An exciton in an anisotropic sheet

The reduced masses along x and y are 1 and 2. In effective atomic units H = ½p_x² + 0.25p_y² − 1/r. Enclose E, the lowest level with odd parity under x → −x and odd parity under y → −y, in the 2D continuum.

Bounds are rounded outwards (lower ones down, upper ones up). Gaps and percentages come from the printed numbers.

Lowering every inverse mass to 0.5 leaves a Coulomb level with n = 5/2, so E ≥ −1/(2·0.5·2.5²) ≥ −0.1600. The kinetic energy contains 0.25(p_x² + p_y²) and 0.25p_x². Each can take part of the charge, as a Coulomb problem in 2 and 1 dimensions with n ≥ 5/2 and 1. Shares in the ratio 3.125 : 0.5 give E ≥ −1/7.25 ≥ −0.1380. From above, the trial function r² e^(−λr) with n, abs(m) = 5/2, 2 has ⟨H⟩ = 0.375λ² − 0.4λ, and λ = 0.53 gives E ≤ −0.1066.

To prove E ≥ ε, show that H − ε has no negative eigenvalue. For a share t of the kinetic energy, write H − ε = [t(p² + λ²)/2 − 1/r] + W. The bracket is diagonal in the Sturmians, which are Coulomb functions with the common exponent λ and ⟨1/r⟩ = 1. Its entries are tλn − 1, with n = radial nodes + |m| + ½, so only the first few are negative. W is a sum of squares ‖Xψ‖². Projecting each Xψ on a few Sturmians can only lower it, and leaves a finite matrix (Bazley–Fox).

Take t = 0.5, λ = 0.67 and ε = −0.1123, so that W = 0.25p_x² + 0.000075. Drop the last term, which is positive. Let c₁ to c₉ be ψ's coefficients on (n, abs(m)) = (5/2, 2), (7/2, 2), (9/2, 2), (9/2, 4), (11/2, 2), (11/2, 4), (13/2, 2), (13/2, 4), (13/2, 6). The bracket is nonnegative on all others, and on these it gives
  −0.1625c₁² + 0.1725c₂² + 0.5075c₃² + 0.5075c₄² + 0.8425c₅² + 0.8425c₆² + 1.1775c₇² + 1.1775c₈² + 1.1775c₉².
Projected on n ≤ 11/2, the term in p_x² adds
  0.2081(c₁ + 0.4311c₂ − 0.04174c₃ − 0.6627c₄ − 0.07794c₅ − 0.2700c₆ − 0.04008c₇ − 0.1098c₈)²
  + 0.2422(c₂ + (20√3/69)c₃ + (5√21/483)c₄ − (11√7/161)c₅ − 0.6262c₆ − (4√14/161)c₇ − 0.2546c₈)²
  + 0.2549(c₃ + (√7/28)c₄ + (3√21/35)c₅ + (3√7/140)c₆ − (√42/35)c₇ − (3√35/35)c₈)²
  + 0.2655(c₄ + (11/93)c₆ − (4√5/93)c₈ − (4√330/93)c₉)²
  + 0.2010(c₅ + (√3/12)c₆ + (√2/2)c₇ + (√15/12)c₈)²
  + 0.1114(c₆ + (√5/5)c₈ + 0.2202c₉)²
  + 0.08375(c₇)²
  + 0.08375(c₈)²
  + 0.08375(c₉)².
The sum has the diagonal 0.0456, 0.453, 0.824, 0.867, 1.09, 1.07, 1.37, 1.39, 1.43. Eliminating c₉ down to c₁ gives the pivots 1.43, 1.39, 1.37, 1.07, 1.08, 0.833, 0.793, 0.405, 0.0068. With no negative pivots, E ≥ −0.1123.

Now every square is projected on n ≤ N + 1 and abs(m) ≤ max abs(m) + 1. The upper bound is Rayleigh–Ritz's on n ≤ N, with its own λ, and both are checked in interval arithmetic.
N | max abs(m) | functions | λ | t | lower | upper | gap/binding | seconds, given λ
5/2 | 2 | 1 | 0.7 | 0.458 | −0.1123 | −0.1065 | 0.052 | 0.06
7/2 | 3 | 2 | 0.65 | 0.49 | −0.1119 | −0.1066 | 0.048 | 0.06
9/2 | 4 | 4 | 0.8 | 0.34 | −0.11077 | −0.11038 | 0.0035 | 0.06
13/2 | 6 | 9 | 0.8 | 0.34 | −0.110624 | −0.110584 | 3.6e-4 | 0.06
17/2 | 8 | 16 | 1 | 0.22 | −0.1106015 | −0.1105976 | 3.5e-5 | 0.06
23/2 | 11 | 30 | 1 | 0.22 | −0.11059949 | −0.11059883 | 6.0e-6 | 0.06
31/2 | 12 | 54 | 1.2 | 0.15 | −0.110599044 | −0.110598998 | 4.2e-7 | 0.07
The binding energy obeys 0.110598998 ≤ −E ≤ 0.110599044, and relative gaps use its lower end. The earlier lower bounds fall short of the best upper one by 45% (heaviest mass), 25% (split charge) and 1.5% (the worked projection).

At N = 17/2 and ε = −0.1106015, W = 0.39p_x² + 0.14p_y² + 0.0006015. Without the term in p_x², the bound is −0.24; without p_y², the bound is −0.154.

Keeping only the lowest angular momenta, at N = 17/2 and the same λ, with t searched afresh:
max abs(m) | its weight in ψ at N = 31/2 (uncertified) | lower | upper
2 | 0.9679 | −0.1139 | −0.1066
4 | 0.0313 | −0.110691 | −0.11044
6 | 7.4e-4 | −0.1106036 | −0.1105936

The best Ritz function's moments (uncertified), with the first trial's in brackets, are ⟨1/r⟩ ≈ 0.221 (0.212), ⟨x²⟩ ≈ 21.2 (18.7), ⟨y²⟩ ≈ 13.5 (18.7), ⟨p_x²⟩ ≈ 0.125 (0.140) and ⟨p_y²⟩ ≈ 0.192 (0.140).

Other levels, bounded the same way:
sector | level | lower | upper | level − E ≥ | ≤
even in x, even in y | 1 | −2.79604 | −2.79515 | −2.68545 | −2.68455
even in x, odd in y | 1 | −0.36813 | −0.36812 | −0.25754 | −0.25752
odd in x, even in y | 1 | −0.26051 | −0.26050 | −0.14992 | −0.14990

Varying the mass along y:
mass along y | binding at least | at most
0.6 | 0.06120 | 0.06121
1.4 | 0.09415 | 0.09416
2 | 0.11059 | 0.11060
2.8 | 0.12735 | 0.12736